Temple's bound with a proved gap for a C₈H₆ dianion with two squares in the Hubbard model

The neutral parent is C₈H₆, with the SMILES C=C1C2=C(C=C2)C1=C. Its eight carbons, numbered in that order, have one π orbital each, and the nine bonds are 1–2–3–4–5–6, 7–8, 2–7, 3–6 and 4–7. The Hamiltonian is H = −Σ tᵢⱼhᵢⱼ + U Σ nᵢ↑nᵢ↓, where hᵢⱼ = Σσ (c†ᵢσ cⱼσ + h.c.) hops along a bond. The hopping tᵢⱼ is 1.1 on 1–2 and 7–8, 0.9 on 2–3, 2–7 and 4–7, and 1 on the other bonds, with U = 0.5.

With 10 π electrons and total spin 0, this finite lattice model has 1,176 multiplets, with energies E₀ ≤ E₁ ≤ …. We bound E₀ from both sides, using only products of the Hamiltonian with vectors.

Bounds are rounded outwards: lower ones (including Temple's ρ) down, and upper ones (the mean energies) up. Differences and percentages come from the printed numbers.

Temple's inequality says that a state with mean energy m and variance σ² gives E₀ ≥ m − σ²/(ρ − m), provided that m < ρ ≤ E₁. It follows from ⟨(H − E₀)(H − ρ)⟩ ≥ 0. A Ritz value for E₁ is an upper bound, so it can't serve as ρ. But the repulsion is positive, so no level Eⱼ falls as U grows, and at U = 0 all are known. The Hückel levels are ±2.4528, ±1.3927, ±0.9455 and 0 (twice). Listing their occupations from the lowest up, the free singlets begin:

level | occupations | energy
E₀ | 22222 | −9.5820
E₁–E₂ | 222211, 222121 | −8.6365
E₃–E₄ | 2222101, 2221201 | −8.1893
E₅–E₈ | 222202, 222112, 222022, … | −7.6910
E₉–E₁₄ | 2222011, 2221111, 2220211, … | −7.2438

The free E₁ gives ρ = −8.637, but at U = 0.5 the best trial state has m = −8.028378, which is above it. So start from E₉ ≥ −7.244 and raise U in steps, with the start and the steps planned from the numerical low spectrum up to the final U. Eⱼ ≥ x means that at most j levels lie below x, so finding i of them in a window under x leaves at most j − i below the window, there and at all larger U. Residuals verify each value to 10⁻⁴ (<0.01 s in all, without the planning).

U | known | eigenvalues found below that | conclusion
0.1 | E₉ ≥ −7.244 | −7.3379, −7.3572, −7.3753, −7.3915 | E₅ ≥ −7.392
0.2 | E₅ ≥ −7.392 | −7.5521, −7.5521 | E₃ ≥ −7.553
0.3 | E₃ ≥ −7.553 | −7.6941, −7.6943 | E₁ ≥ −7.695

So ρ = −7.695 is valid at U = 0.5, whereas such a chain from E₃ or E₅ is estimated to end near −8.32 or −7.85. The trial states are Lanczos vectors grown from the free ground singlet, which has Σ⟨nᵢ↑nᵢ↓⟩ = 2×0.3911 + 2×0.2500 + 4×0.4724 = 3.1718, and so m ≈ −9.5820 + 0.5×3.1718. The tridiagonal matrix begins with −8.00, −2.63, −1.67, −0.72, 1.36 on its diagonal and 0.39, 1.89, 2.69, 3.58 beside it. Lehmann's bound is Temple's for the vector of the same Krylov space that makes it highest. Widths are shares of the 0.0324 that m gains in all.

Lanczos steps | m ≥ E₀ | σ² | ρ − m | Temple | width | Lehmann | width
0 | −7.996 | 0.151 | 0.301 | −8.50 | 1556% | −8.50 | 1556%
1 | −8.0241 | 0.0183 | 0.3291 | −8.080 | 173% | −8.074 | 154%
2 | −8.0273 | 0.00409 | 0.3323 | −8.040 | 39% | −8.0371 | 30%
3 | −8.0280 | 0.00144 | 0.3330 | −8.0324 | 14% | −8.0310 | 9.3%
4 | −8.02826 | 0.000477 | 0.33326 | −8.0297 | 4.4% | −8.02920 | 2.9%
6 | −8.028353 | 0.000096 | 0.333353 | −8.02865 | 0.92% | −8.02850 | 0.45%
8 | −8.028372 | 0.000021 | 0.333372 | −8.028435 | 0.19% | −8.028402 | 0.093%
10 | −8.028378 | 0.0000042 | 0.333378 | −8.028391 | 0.040% | −8.028385 | 0.022%

Taking E₀ ≈ −8.028378, after one step the upper bound is off by 0.0043 and Temple's by 0.052. The inequality allows the admixed states to sit at ρ, 0.333 above E₀, while their typical excitation energy σ²/(m − E₀) is 0.0183/0.0043 ≈ 4.3. The numerical E₁ ≈ −7.080 in place of ρ would narrow Temple's last bracket by a factor of 2.84. Temple's last bound is −8.028391, and Lehmann's best gives −8.028385 ≤ E₀ ≤ −8.028378. This singlet is nondegenerate, with the next at least 0.333378 higher.